Weighted clusters for the spin-1/2 ring-exchange model on a modulated square lattice, J = (1, 0.6), K = 0.2

Spins 1/2 sit on an infinite square lattice with a periodic pattern of couplings. Its 2D cell has four sites (A1, A2, B, C), and B(−1,0) is B shifted by (−1,0) cells. Each cell's eight bonds form two symmetry classes:
class 1, J₁ = 1: A1–B, A1–B(−1,0), A2–B, A2–B(−1,0) (making one-dimensional strands)
class 2, J₂ = 0.6: A1–C(0,−1), A1–C(−1,−1), A2–C, A2–C(−1,0) (making one-dimensional strands)
H = Σ J Sᵢ·Sⱼ + K Σ R counts each bond once, with K = 0.2 and ħ = 1. Each cell has a term R on the rings A1–B–A1(1,0)–C(0,−1) and A2–B–A2(1,0)–C. It is the cyclic permutation of the four spins plus its inverse. Bound the ground-state energy per site, e.

Bounds are rounded outwards (lower ones down, upper ones up). Unless stated otherwise, gaps and percentages come from the printed numbers.

Let c₁, c₂ be the means of ⟨S·S⟩ over each class and r that of ⟨R⟩ over the rings. Then e = c₁ + 0.6 c₂ + 0.1 r. One bond has S·S = −3/4, 1/4 at total spin 0, 1, with levels −0.75, 0.25 in class 1; −0.45, 0.15 in class 2. R lies between −2 and 2. Term by term, e ≥ −0.75 − 0.45 − (1/2) × 0.4 = −1.4000.

Any state bounds e from above. These repeat a unit along the given cell vectors, perhaps with commuting or disjoint gates on top, so that interval arithmetic can evaluate them on the infinite lattice.
optimized unit | repeated by | e ≤
four unentangled spins | (1,0) (0,1) | −0.4 + 10⁻⁶
one 16-site cluster | (4,0) (0,1) | −0.4956
one 16-site cluster joined by four 4-site gates | (2,1) (2,−1) | −0.5165

For Anderson's cluster bound, spread one cell's total couplings, 4 for c₁, 2.4 for c₂ and 0.4 for r, over the matching terms in a cluster, to make an operator W. Averaged over its symmetry copies, ⟨W⟩ = 4e in the ground state, so e ≥ λ/4 for its lowest eigenvalue λ. The weights can be tuned, and other terms added with weights that cancel over equivalent places, since neither changes that average. These are six of 50 clusters tried with tuned weights, each the best trade-off of bound and simplicity in its size range, except V, picked as a weaker contrast:
I, a square with two of its eight neighbours: A1, B, A1(1,0), C(0,−1), A2, A2(1,0)
II, B with its four neighbours and two further sites: B, A1, A2, A1(1,0), A2(1,0), C, C(0,−1)
III, a square with six of its eight neighbours and one further site: A1, B, A1(1,0), C(0,−1), A2, A2(1,0), C, B(1,0), B(−1,0), C(1,−1), C(−1,−1)
IV, a class-1 square with its eight neighbours and one further site: A1, B, A2, B(−1,0), A1(−1,0), A2(−1,0), B(−2,0), C(−1,0), C(−1,−1), A1(1,0), A2(1,0), C, C(0,−1)
V, C with its four neighbours and eight further sites: C, A2, A1(0,1), A2(1,0), A1(1,1), B, B(0,1), C(1,0), C(−1,0), B(1,0), B(−1,0), B(1,1), B(−1,1)
VI, a class-1 square with its eight neighbours and four further sites: A1, B, A2, B(−1,0), A1(1,0), A1(−1,0), A2(1,0), A2(−1,0), C, C(−1,0), C(0,−1), C(−1,−1), A1(1,1), A1(−1,1), A2(1,−1), A2(−1,−1)

The table has certified lower bounds on e, with the number of free weights in brackets. The gap is from a row's best bound to the best trial state's energy, relative to 0.5415, that state's depth below the infinite-temperature energy 0.025.
cluster | sites | bonds by class | equal weights | tuned weights | added pair terms | added four-site terms | gap | seconds
I | 6 | 4+2 | −0.6675 | −0.6073 (1) | −0.6073 (2) | −0.6019 (5) | 16% | <0.1
II | 7 | 4+4 | −0.5783 | none free | none free | none free | 11% | <0.1
III | 11 | 8+6 | −0.6114 | −0.5676 (6) | −0.5642 (14) | −0.5596 (129) | 8.0% | 25
IV | 13 | 10+8 | −0.5777 | −0.5554 (8) | −0.5521 (24) | not run | 6.6% | 2
V | 13 | 8+8 | −0.6309 | −0.6042 (2) | −0.6025 (6) | not run | 16% | 0.6
VI | 16 | 8+12 | −0.5974 | −0.5524 (3) | −0.5494 (7) | not run | 6.1% | 19
On VI, tuned weights close 56% of the gap from −0.5974 and added pair terms 3.7%. The 11 sites of III beat the 13 of V by 0.0429.

Number the sites of IV from 1 to 13. Each row's terms share its weight evenly.
for | terms | equal weight | mean in a ground state of that W | tuned weight
c₁ | 1–2, 2–3 | 0.8 | −0.274 | 1.14
c₁ | 1–4, 3–4 | 0.8 | −0.347 | 1.28
c₁ | 2–10, 2–11 | 0.8 | −0.366 | 0.65
c₁ | 4–5, 4–6 | 0.8 | −0.317 | 0.84
c₁ | 5–7, 6–7 | 0.8 | −0.462 | 0.09
c₂ | 1–9, 3–8 | 0.6 | −0.382 | 0.81
c₂ | 1–13, 3–12 | 0.6 | −0.289 | 0.76
c₂ | 5–9, 6–8 | 0.6 | −0.334 | 0.46
c₂ | 10–13, 11–12 | 0.6 | −0.428 | 0.37
r | 1–2–10–13, 3–2–11–12 | 0.2 | −0.219 | 0.19
r | 5–4–1–9, 6–4–3–8 | 0.2 | 0.030 | 0.21
Equal weights let c₁ be −0.462 on 5–7 but −0.274 on the equivalent 1–2. Tuning gives these two terms the weights 0.045 and 0.57, and both means become −0.341 in a mixture of the tuned W's lowest states. For total Sᶻ = 1/2, 3/2, 5/2, 7/2, 9/2, W's lowest levels are −2.2215, −2.1849, −2.1187, −1.8676, −1.4469, and no other sector goes below the least of them. With these rounded weights, interval Cholesky factorization proves W ≥ −2.2215, so e ≥ −0.5554.

That optimum still tells apart operators that the lattice makes equivalent. Added terms equalize the sets (a), (b) and (c) in turn, each the best of up to four tried, using seven of the 16 further free weights.
set | added terms | mean just before its turn | weight
(a) | S·S on 1–8, 3–9 | −0.232 | 0.09
(a) | S·S on 1–12, 3–13 | −0.228 | 0.09
(a) | S·S on 5–8, 6–9 | −0.288 | −0.07
(a) | S·S on 10–12, 11–13 | −0.308 | −0.11
(b) | S·S on 1–3 | 0.213 | −0.24
(b) | S·S on 5–6 | 0.227 | 0.15
(b) | S·S on 10–11 | 0.228 | 0.09
(c) | S·S on 1–7, 3–7 | −0.213 | 0.07
(c) | S·S on 2–5, 2–6 | −0.234 | 0
(c) | S·S on 4–10, 4–11 | −0.243 | −0.07
The eleven earlier weights are now 1.25, 1.24, 0.72, 0.73, 0.06, 0.86, 0.84, 0.38, 0.32, 0.2, 0.2. With this rounding, W ≥ −2.2100, so e ≥ −0.5525, a gain of 0.0029. With unrounded weights, the three steps bring 63%, 27% and 9% of the gain (99% in all, owing to rounding). The table's −0.5521 comes from a separate certificate, with all 24 free weights tuned to seven decimals.

The best lower bound is the table's entry for VI with added pair terms, whose certificate isn't printed. So −0.5494 ≤ e ≤ −0.5165, which is 0.1165 to 0.1494 below the unentangled state's −0.4. Diagonalizing 20 sites with periods (3,1) (2,−1) gives an uncertified −0.5391.
uncertified mean | optimum of cluster VI | best trial state | difference × coefficient in e
c₁ | −0.3361 | −0.3378 | −0.0017
c₂ | −0.3244 | −0.2839 | 0.0243
r | −0.1858 | −0.0843 | 0.0102
The last column adds up to 0.0328, which differs from cluster VI's gap of 0.0329 owing to rounding.

Retuning cluster IV, without added terms, at other values of K gives these bounds, beside its uncertified means:
K | e ≥ | c₁ | c₂ | r
−0.4 | −0.7165 | −0.32 | −0.34 | 0.96
−0.2 | −0.6330 | −0.34 | −0.37 | 0.70
0 | −0.5768 | −0.35 | −0.38 | 0.42
0.4 | −0.6398 | −0.24 | −0.27 | −1.20
0.6 | −0.7672 | −0.21 | −0.27 | −1.32
1 | −1.0397 | −0.19 | −0.26 | −1.39
Used as a trial state at another K, the original ground state has energy e + (0.5 r)(K − 0.2), which can't be below that row's bound. Since e ≤ −0.5165, K = 0.4 gives r ≥ (−0.6398 + 0.5165)/0.1 ≥ −1.233 and K = −0.2 gives r ≤ (−0.6330 + 0.5165)/(−0.2) ≤ 0.583.